Two electrons in a lattice of five wells, in one dimension

Two electrons (ħ = m = 1) move in the continuum between hard walls at x = ±5, in the potential v(x) = −cos(πx). They have the softened Coulomb repulsion w(r) = 1/√(r² + 0.25). E is the lowest singlet, and E′ the lowest triplet.

Bounds, including those on w, one-electron levels and Onsager's cost, are rounded outwards (lower ones down, upper ones up). Gaps come from the printed numbers.

The lowest one-electron levels are:
orbital | free wavenumber | energy to first order in v | certified at least
1 | (1/10)π | 0.049 + 0 | −0.055
2 | (1/5)π | 0.197 + 0 | 0.080
3 | (3/10)π | 0.444 + 0 | 0.294
4 | (2/5)π | 0.790 + 0 | 0.554
5 | (1/2)π | 1.234 − 0.500 | 0.709
Dropping w gives E ≥ −2 × 0.055 = −0.110, and w ≥ w(10) ≥ 0.099 raises that to −0.011.

Onsager: w is positive definite, so the two electrons with countercharges 0.5 and 0.5 at −2.25 and 2.25 have energy ≥ 0, self-terms included. In place of their repulsion, v gains 0.5w(|x + 2.25|) + 0.5w(|x − 2.25|), at a cost of ½(2 + 0.5² + 0.5²)w(0) + 0.25w(4.5) ≤ 2.556. The new levels give E ≥ 2 × 0.536 − 2.556 = −1.484, worse than dropping w.

A preliminary trial state gives E ≤ 0.3. Bazley's inequality w ≥ P[P(w + c)⁻¹P]⁻¹P − c holds for any projection P and shift c > 0. If P keeps the orbital products with energy under the cutoff 0.3 + c, all others stay at or above 0.3, and a finite matrix gives the bound. For the orbitals (1,1) alone, ⟨w⟩ ≈ 0.741 would become 1/1.895 − 0.05 ≈ 0.478 at c = 0.05. The cutoff 0.35 keeps (1,1), (1,2), (1,3) and (2,2), where 1/(w + 0.05) ≈ [[1.895, 0, −0.657, −0.823], [0, 1.538, 0, 0], [−0.657, 0, 2.163, 1.010], [−0.823, 0, 1.010, 2.559]]. From unrounded entries and orbital energies, H becomes [[0.4794, 0, 0.1200, 0.1576], [0, 0.6260, 0, 0], [0.1200, 0, 0.7793, −0.1939], [0.1576, 0, −0.1939, 0.6281]], which gives 0.289. The final trial state's main configurations in the first eight orbitals have these uncertified weights.
orbitals | energy | in that matrix's lowest state | in the final trial state
(1,1) | −2 × 0.055 = −0.110 | 0.5206 | 0.5147
(2,2) | 2 × 0.080 = 0.160 | 0.3191 | 0.3253
(1,3) | −0.055 + 0.294 = 0.239 | 0.1602 | 0.1595
(1,5) | −0.055 + 0.709 = 0.654 | left out | 0.0003
all others | – | 0.0001 | 0.0002

Rayleigh–Ritz gives upper bounds, and gaps are relative to w's effect, 0.401.
c | cutoff | states | lower | upper | gap | time
0.05 | 0.35 | 4 | 0.2894 | 0.2913 | 0.47% | 20 ms
0.7 | 1 | 11 | 0.29027 | 0.29096 | 0.17% | 20 ms
3 | 3.3 | 27 | 0.29061 | 0.29077 | 0.040% | 30 ms
10 | 10.3 | 80 | 0.2906606 | 0.2906655 | 0.0012% | 30 ms
At the fixed cutoff 3.3, c = 0.15 gives 0.290141, c = 1.5 gives 0.290525, c = 3 gives 0.290618 and c = 3.3 gives only the omitted states' 3.3 − 3.3 = 0. Altogether 0.2906606 ≤ E ≤ 0.2906655.

The same method encloses the other state.
state | bound without w | main orbitals and weight | lower | upper | minus E
lowest triplet | 0.025 | (1,2), 92% | 0.2966132 | 0.2966171 | [0.0059477, 0.0059565]

Other repulsions give:
w | E | E′ − E
0.1/√(r² + 0.25) | [−0.03977, −0.03976] | [0.09637, 0.09640]
0.25/√(r² + 0.25) | [0.04342, 0.04343] | [0.05732, 0.05734]
0.5/√(r² + 0.25) | [0.14526, 0.14527] | [0.02483, 0.02485]
1.5/√(r² + 0.25) | [0.40998, 0.40999] | [0.00179, 0.00181]